Temple and Schur bounds for Fe₄ as a sulfide-bridged cubane

All 4 sites are Fe³⁺ (s = 5/2). H = Σ J Sᵢ·Sⱼ over 6 bonds (model values, cm⁻¹):
J = 250 on 2–4
J = 200 on 1–2, 1–3, 3–4
J = 170 on 1–4, 2–3
Bound E(S), the lowest energy of total spin S, and find the ground state's spin.

Bounds are rounded outwards (lower ones down, upper ones up), and the squared elements w and the terms of Schur's sum are rounded up. Errors and differences come from the printed numbers.

With S(…) summing spins, H is H₀ = 170 S₁·S₄ + 170 S₂·S₃ + 200 S(1,4)·S(2,3) plus V = 50 S₂·S₄. If S(1,4) and S(2,3) have spins a and b, H₀ has Kambe's levels ε = −15 a(a+1) − 15 b(b+1) + 100 S(S+1) − 2975. Also 50 S₂·S₄ ≥ −50×(5/2)×(5/2 + 1) = −437.5.

By Weyl, a sector's nth level is at least its nth ε − 437.5; ρ is this bound for n = 2. Its first Kambe state has ⟨H⟩ = η ≥ E, where each bond of V adds J × projection factors × the dot product of the groups it joins. V's squared elements w to other states follow from 6j symbols, and only nonzero ones are listed. Temple gives E ≥ η − Σw/(ρ − η) if η < ρ. The Schur complement gives E ≥ L if L < ρ and Σ w/(ε − 437.5 − L) ≤ η − L.

S = 0, 6 multiplets: (a, b) = (5, 5) at ε = −3875, (4, 4) at −3575, (3, 3) at −3335, (2, 2) at −3155, …
  η = −3875 + 50×(1/2)×(1/2)×(−30) = −4250, and ρ = −4012.5.
  To (4, 4) at −3575: w = 50²×275/144 < 4775
  Temple: E ≥ −4250 − 4775/237.5 ≥ −4270.2.
  Schur: L = −4268.7 works, as 4775/256.2 ≤ 18.64 ≤ 18.7.

S = 1, 15 multiplets: (a, b) = (5, 5) at ε = −3675, (4, 5) at −3525, (5, 4) at −3525, (4, 4) at −3375, …
  η = −3675 + 50×(1/2)×(1/2)×(−29) = −4037.5, and ρ = −3962.5.
  To (4, 5) at −3525: w = 50²×3/8 = 937.5
  To (5, 4) at −3525: w = 50²×3/8 = 937.5
  To (4, 4) at −3375: w = 50²×11/6 < 4584
  Temple: E ≥ −4037.5 − 6459/75 ≥ −4123.7, worse than Weyl's −4112.5.
  Schur: L = −4072.3 works, as 937.5/109.8 + 937.5/109.8 + 4584/259.8 ≤ 8.54 + 8.54 + 17.65 = 34.73 ≤ 34.8.

Diagonalization certifies −4261.4975 ≤ E(0) ≤ −4261.4974. Errors from that upper end, relative to η − E ≈ −4250 + 4261.4974 = 11.4974, with Schur and Ritz keeping the lowest Kambe states exactly:
  Weyl: ≥ −4312.5 (444%)
  Temple: ≥ −4270.2 (76%)
  1 state: ≥ −4268.7 (63%), ≤ −4250 (100%)
  2 states: ≥ −4261.81 (2.7%), ≤ −4260.95 (4.8%)
  3 states: ≥ −4261.509 (0.10%), ≤ −4261.475 (0.19%)
  5 states: ≥ −4261.4975 (<0.01%), ≤ −4261.4973 (<0.01%)
Second-order perturbation theory, −4250 − 4775/300 ≈ −4265.9, is too low by 38% of η − E.

For other spins Weyl gives E(2) ≥ −3712.5 from (5, 5), E(3) ≥ −3112.5 from (5, 5), E(4) ≥ −2312.5 from (5, 5), and no less for the rest. So S = 0 is lowest, by between −4072.3 + 4261.4974 = 189.1974 and −4037.5 + 4261.4975 = 223.9975 cm⁻¹.